An image state outside a metal in a pressing field

The image charge is 1, and its plane lies β = 0.5 behind the wall, so v = 0.25/(z + 0.5). In atomic units H = −½ d²/dz² + V on the continuum z > 0, with a hard wall at 0 and V = −v + 0.01z. Enclose E, the lowest level.

Bounds are rounded outwards (lower ones down, upper ones up), and coefficients so as to lower each tangent and raise the parabola. Gaps and percentages come from the printed numbers.

Near 0, v ≈ 0.5 − z, and far out v ≈ 0.25/z − 0.125/z². Since V ≥ −0.25/z, the Coulomb level with no nodes, n = 1, gives E ≥ −0.25²/(2·1²) = −1/32. V is convex in 1/z, so it lies above its tangent at z = 3.3, 0.05734 − 0.2975/z. Hence E ≥ 0.05734 − 0.2975²/(2·1²) ≥ 0.01308. V is concave in z², so it lies below the parabola −0.04111 + 0.001827z² that touches at z = 5. Its frequency is ω = √0.003654, so E ≤ −0.04111 + 1.5ω ≤ 0.04957.

The positive function ψ = z (z + 9.4)^(5.734) exp(−0.73z) has
  Hψ/ψ = V − 0.26645 + 0.12/z + 4.79582/(z + 9.4) − 13.572378/(z + 9.4)².
Interval arithmetic shows that this exceeds 0.0289 everywhere, so by Barta's theorem E does too.
Some values, each from the unrounded v:
z | z·v | V | tangent | parabola | Hψ/ψ
0.1 | 0.0417 | −0.416 | −2.92 | −0.0411 | 0.872
0.4 | 0.111 | −0.274 | −0.686 | −0.0408 | 0.108
1 | 0.167 | −0.157 | −0.240 | −0.0393 | 0.0325
2 | 0.200 | −0.0800 | −0.0914 | −0.0338 | 0.0298
3 | 0.214 | −0.0414 | −0.0418 | −0.0247 | 0.0306
4 | 0.222 | −0.0156 | −0.0170 | −0.0119 | 0.0303
7 | 0.233 | 0.0367 | 0.0148 | 0.0484 | 0.0293
10 | 0.238 | 0.0762 | 0.0276 | 0.142 | 0.0329
20 | 0.244 | 0.188 | 0.0425 | 0.690 | 0.0748

Temple's E ≥ ⟨H⟩ − variance/(ρ − ⟨H⟩) needs a floor ρ under all but one level. The tangent at z = 6.4, with n = 2, gives 0.1253 − 0.6247²/(2·2²) ≥ 0.0765. That is used as ρ. The trial φ = z (1 + 0.48z)exp(−0.48z) has Hφ = z (0.3456 − 0.055296z)exp(−0.48z) + Vφ, so ⟨H⟩ ≈ 0.04937 − 0.06319 + 0.04464 = 0.03082, the first term being kinetic, with variance 4.74e-5. Subtracting 4.74e-5/0.0457 gives E ≥ 0.0297.

Lehmann's and Ritz's bounds from z (1 + αz)exp(−αz), with a geometric sequence of α chosen afresh in each row. The moments (uncertified) are Ritz's, and the variance is that of the mixture with the highest Temple bound. Gaps are relative to the last ⟨v⟩.
functions | first α | ratio | ⟨z⟩ | ⟨v⟩ | variance | lower | upper | gap/⟨v⟩ | seconds, given the α
1 | 0.48 | – | 4.46 | 0.0632 | 4.7e-5 | 0.0297 | 0.0309 | 0.019 | 0.01
2 | 0.33 | 1.3 | 4.48 | 0.0623 | 2.8e-5 | 0.03007 | 0.03067 | 0.0096 | 0.02
3 | 0.54 | 1.3 | 4.48 | 0.0624 | 5.0e-6 | 0.030557 | 0.030652 | 0.0015 | 0.02
5 | 0.6 | 1.2 | 4.46 | 0.0625 | 9.6e-7 | 0.030610 | 0.030628 | 2.9e-4 | 0.03
8 | 0.5 | 1.2 | 4.46 | 0.0625 | 1.2e-8 | 0.03062452 | 0.03062479 | 4.3e-6 | 0.04
12 | 0.4 | 1.2 | 4.46 | 0.0625 | 2.2e-10 | 0.0306247675 | 0.0306247722 | 7.5e-8 | 0.06

So 0.0306247675 ≤ E ≤ 0.0306247722. Half of the variance comes from z < 3.9 with one function, and from z < 18 with 12. Relative to ⟨v⟩, the earlier lower bounds fall short of the best upper one by 99.0% (Coulomb), 28% (tangent) and 2.8% (Barta).

Varying β:
β | tangent | parabola | lower | upper
0.175 | 0.0065 | 0.04662 | 0.022319 | 0.022320
0.35 | 0.01035 | 0.04828 | 0.027283 | 0.027288
0.5 | 0.01308 | 0.04957 | 0.030624 | 0.030625
0.7 | 0.0162 | 0.05116 | 0.034262 | 0.034264
1.4 | 0.02449 | 0.05575 | 0.043055 | 0.043056